Bounds on the spin states of a ligand-centred triangle of ions of spin 1, 1/2 and 1/2, with an extra electron

The cluster has six orbitals and nine electrons, with model parameters in eV:
- ion A: orbitals d₁ and d₂ at ε = 0; U = 3, J = 0.5
- ions B and C: orbital d₁ at ε = 2; U = 3
- ligand L: orbitals x and y at ε = 0; no interaction
Each atom has Σ εᵢnᵢ + U Σ nᵢ↑nᵢ↓, plus Kanamori's (U − 5J/2)nᵢnⱼ − 2J Sᵢ·Sⱼ + J(c†ᵢ↑c†ᵢ↓cⱼ↓cⱼ↑ + h.c.) for each pair of its orbitals. The hopping −t Σσ (c†ᵢσ cⱼσ + h.c.) has t = 0.8 for A(d₁)–L(x); t = −0.4 for B(d₁)–L(x) and C(d₁)–L(x); t = 0.69 for B(d₁)–L(y); t = −0.69 for C(d₁)–L(y).

E(S) is this finite model's lowest energy with total spin S, measured from 10.5 eV, the rounded minimum without hopping. Which spin is lowest, and how much of the Hilbert space does a proof need?

Bounds are rounded outwards (lower ones down, upper ones up, after a tiny safety margin that can shift even round values). Differences and percentages come from the printed numbers.

Write n(s) for an atom with n electrons and spin s. The atomic multiplets used below are
- A: 1(1/2) at 0; 2(1) at 1.5; 2(0) at 2.5 and 3.5; 3(1/2) at 6.5; 4(0) at 13
- B and C: 0(0) at 0; 1(1/2) at 2; 2(0) at 7
- L: 0 for any filling

Sort the states of spin S into classes by the multiplet on each atom, merging classes that differ by a symmetry of the bond pattern. If a state's parts have lengths xₖ, then ⟨H⟩ ≥ Σ fₖxₖ² − 2Σ τₖₗxₖxₗ, where fₖ is class k's atomic energy and τₖₗ, for l < k, is the norm of the hopping between two classes. So this comparison matrix's lowest eigenvalue bounds E(S) from below. H also conserves the parity of the electron count in each of {A(d₁), B(d₁), C(d₁), L(x), L(y)} and A(d₂), so each parity sector can have its own matrix, and E(S) is at least the least of their bounds. Numerically a lowest state lies in (odd, even) for S = 1/2 and (even, odd) for S = 3/2. There the matrix has 16 classes for S = 1/2 and five classes for S = 3/2.

class | A B C L | f | τ to earlier rows, S = 1/2 | τ to earlier rows, S = 3/2 | x² at the bound, S = 3/2 | true weight
1 | 2(1) 2(0) 1(1/2) 4(0) | 0 | no such state | – | 0.543 | 0.622
2 | 3(1/2) 1(1/2) 1(1/2) 4(0) | 0 | – | – | 0.378 | 0.311
3 | 2(0) 2(0) 1(1/2) 4(0) | 1 | – | no such state | – | –
4 | 2(0) 2(0) 1(1/2) 4(0) | 2 | – | no such state | – | –
5 | 3(1/2) 2(0) 0(0) 4(0) | 3 | – | no such state | – | –
6 | 1(1/2) 2(0) 2(0) 4(0) | 3.5 | – | no such state | – | –
7 | 4(0) 1(1/2) 0(0) 4(0) | 4.5 | – | no such state | – | –
8 | 2(1) 2(0) 2(0) 3(1/2) | 5 | no such state | 0.976 to 1 | 0.019 | 0.022
9 | 3(1/2) 2(0) 1(1/2) 3(1/2) | 5 | 1.13 to 2, 0.800 to 3, 0.800 to 4, 1.13 to 5 | 0.800 to 1, 1.13 to 2 | 0.059 | 0.044
10 | 2(0) 2(0) 2(0) 3(1/2) | 6 | 0.976 to 3, 0.566 to 6 | no such state | – | –
11 | 4(0) 1(1/2) 1(1/2) 3(1/2) | 6.5 | 0.800 to 2, 1.26 to 7 | no such state | – | –
12 | 2(0) 2(0) 2(0) 3(1/2) | 7 | 0.976 to 4, 0.566 to 6 | no such state | – | –
13 | 4(0) 2(0) 0(0) 3(1/2) | 9.5 | 0.800 to 5, 0.798 to 7 | no such state | – | –
14 | 3(1/2) 2(0) 2(0) 2(0) | 10 | 1.38 to 9, 0.566 to 10, 0.566 to 12 | no such state | – | –
15 | 3(1/2) 2(0) 2(0) 2(1) | 10 | 1.13 to 9, 0.693 to 10, 0.693 to 12 | 0.800 to 8, 1.13 to 9 | 0.001 | 0.001
16 | 4(0) 2(0) 1(1/2) 2(0) | 11.5 | 1.13 to 9, 1.31 to 11, 0.798 to 13 | no such state | – | –
17 | 4(0) 2(0) 1(1/2) 2(1) | 11.5 | 0.800 to 9, 0.891 to 11, 0.977 to 13 | no such state | – | –
18 | 4(0) 2(0) 2(0) 1(1/2) | 16.5 | 0.800 to 14, 0.980 to 15, 1.05 to 16, 1.20 to 17 | no such state | – | –

With their entries unrounded, the matrices' lowest eigenvalues are at least −0.454 and −0.447. Next, keep all states below a cut in f. Alone they give an upper bound. Keeping their coupling to the rest, whose own block is replaced by floors from its comparison matrix, gives a lower bound. For S = 3/2 the cuts keep 4, 4, 14, 16 and 20 of 20 states. The last row is a verified diagonalization, and the others took 0.2 s in all.

method | E(1/2) | E(3/2)
classes by charge alone | ≥ −0.672 | ≥ −0.493
classes by multiplet | ≥ −0.631 | ≥ −0.493
classes by multiplet and parity | ≥ −0.535 | ≥ −0.447
cut at 1 eV | [−0.535, 0.001] | [−0.381, 0.001]
cut at 3 eV | [−0.535, 0.001] | [−0.381, 0.001]
cut at 6 eV | [−0.363, −0.323] | [−0.369, −0.356]
cut at 10 eV | [−0.357, −0.341] | [−0.369, −0.356]
cut at 16 eV | [−0.357, −0.355] | [−0.369, −0.368]
all states | [−0.3561, −0.3560] | [−0.3689, −0.3688]

For S = 3/2 the multiplet bound in the sector shown misses the last row's upper end by 0.0782 eV, or 21% of |E(3/2)|, which measures the gain from hopping. Making the true state's couplings between classes all negative changes nothing, so the slack comes from its parts not attaining the norms and floors. The ground state is a quartet, and the doublet is 12.7 to 12.9 meV higher. Given its upper bound, the rows down to the cut at 6 eV already exclude the other spin shown. Comparing the bounds by multiplet and parity with each other would wrongly favour S = 1/2.

With every hopping scaled, the bound by multiplet and parity and a numerical eigenvector give these brackets.

factor | E(1/2) | E(3/2) | width/|E(3/2)|
0.25 | [−0.0297, −0.0220] | [−0.0293, −0.0238] | 23%
0.5 | [−0.123, −0.088] | [−0.116, −0.094] | 23%
1.5 | [−1.289, −0.812] | [−0.951, −0.796] | 19%
2 | [−2.466, −1.468] | [−1.585, −1.348] | 18%